Casimir bounds for Cr₉Cu as a ring of 10

Sites 1…9 are Cr³⁺ (s = 3/2); site 10 is Cu²⁺ (s = 1/2). H = Σ J Sᵢ·Sⱼ over 10 bonds (model values, cm⁻¹):
J = 20 on 1–10, 9–10
J = 12 on 1–2, 2–3, 3–4, 4–5, 5–6, 6–7, 7–8, 8–9
Bound E₀, the lowest of its 524,288 energies, by splitting H into solvable pieces.

Bounds are rounded outwards (lower ones down, upper ones up). Gaps, the slack and its shares come from the printed numbers.

If H is a sum of pieces, E₀ is at least the sum of their lowest eigenvalues. S(A) sums the spins on the sites A, so S(A)² = Σ s(s+1) + 2Σ Sᵢ·Sⱼ. Two such spins of sizes a and b, coupled to c (written a ⊗ b → c), have S(A)·S(B) = [c(c+1) − a(a+1) − b(b+1)]/2. Images are under (1 9)(2 8)(3 7)(4 6).

Minimizing each bond, E₀ ≥ −8×12×(3/2)×(3/2 + 1) − 2×20×(1/2)×(3/2 + 1) = −410. That would need S₂·S(1,3) = −2×3.75 = −7.5, below its minimum −6.

A star is a site with some of its neighbours. A linear program shares the couplings among stars:
  12 S₂·S(1,3) ≥ −12×(3/2)×(3 + 1) = −72; likewise S₈·S(7,9)
  12 S₄·S(3,5) ≥ −12×(3/2)×(3 + 1) = −72; likewise S₆·S(5,7)
  20 S₁₀·S(1,9) ≥ −20×(1/2)×(3 + 1) = −40
So E₀ ≥ −2×72 − 2×72 − 40 = −328.

Any state's mean energy bounds E₀ from above. A collinear state with 2, 4, 6, 8, 10 down satisfies every bond and gives −8×27 − 2×15 = −246. In a coupled state Sᵢ acts as gᵢS(A) (projection theorem), with g = 1 at first. Joining A to B adds the energy K times the product S(A)·S(B), where K = Σ J gᵢgⱼ over the bonds between them:
  Align S(1,3) to 3: g = 1/2.
  Align S(8,10) to 2: g = 1/4 for s = 1/2 and 3/4 for s = 3/2.
  S(1,3) with S₂, 3 ⊗ 3/2 → 3/2: product (3.75 − 12 − 3.75)/2 = −6, K = 2×12×(1/2) = 12, energy −72; g scales by (12 − 6)/3.75 = 8/5 and −3/5.
  S(1,2,3) with S₅, 3/2 ⊗ 3/2 → 3: product (12 − 3.75 − 3.75)/2 = 2.25, K = 0, energy 0; g scales by 1/2 and 1/2.
  S(1,2,3,5) with S₄, 3 ⊗ 3/2 → 3/2: product (3.75 − 12 − 3.75)/2 = −6, K = 12×(2/5) + 12×(1/2) = 10.8, energy −64.8; g scales by (12 − 6)/3.75 = 8/5 and −3/5.
  S(1…5) with S₇, 3/2 ⊗ 3/2 → 3: product (12 − 3.75 − 3.75)/2 = 2.25, K = 0, energy 0; g scales by 1/2 and 1/2.
  S(1…5,7) with S₆, 3 ⊗ 3/2 → 3/2: product (3.75 − 12 − 3.75)/2 = −6, K = 12×(2/5) + 12×(1/2) = 10.8, energy −64.8; g scales by (12 − 6)/3.75 = 8/5 and −3/5.
  S(1…7) with S₉, 3/2 ⊗ 3/2 → 3: product (12 − 3.75 − 3.75)/2 = 2.25, K = 0, energy 0; g scales by 1/2 and 1/2.
  S(1…7,9) with S(8,10), 3 ⊗ 2 → 1: product (2 − 12 − 6)/2 = −8, K = 20×(1/4)×(32/125) + 12×(2/5)×(3/4) + 12×(1/2)×(3/4) + 20×(1/4)×(1/2) = 11.88, energy −95.04.
So E₀ ≤ −72 − 2×64.8 − 95.04 = −296.64, with S = 1.

method | certified E₀ | relative gap to −313.55
10 bonds | ≥ −410.00 | 31%
+ 10 stars | ≥ −328.00 | 4.6%
+ mixtures of S(A)², S(B)², S(A)·S(B) (2 s) | ≥ −328.00 | 4.6%
SDP, ⟨O†O⟩ ≥ 0 for O linear in the spins (25 moments, <0.1 s) | ≥ −427.09 | 36%
SDP, O quadratic (535 moments, 1 s) | ≥ −315.86 | 0.74%
collinear | ≤ −246.00 | 22%
coupled | ≤ −296.64 | 5.4%
matrix-product state (80 multiplets kept, S = 1, 2 s) | ≤ −313.55 | 0

Uncertified ⟨Sᵢ·Sⱼ⟩, averaged over images, in the matrix-product state (coupled state in brackets): −3.02 (−3.00) on 1–2, −0.95 (−0.76) on 1–10, −2.77 (−2.70) on 2–3, −2.86 (−2.70) on 3–4, −2.83 (−2.70) on 4–5. The last split's slack, −313.55 + 328 = 14.45, divides among its pieces by how far their means in that state (from unrounded correlations) exceed their minima:
piece | mean | minimum | share with images
12 S₄·S(3,5) | −68.25 | −72 | 52%
12 S₂·S(1,3) | −69.5 | −72 | 35%
20 S₁₀·S(1,9) | −38.1 | −40 | 13%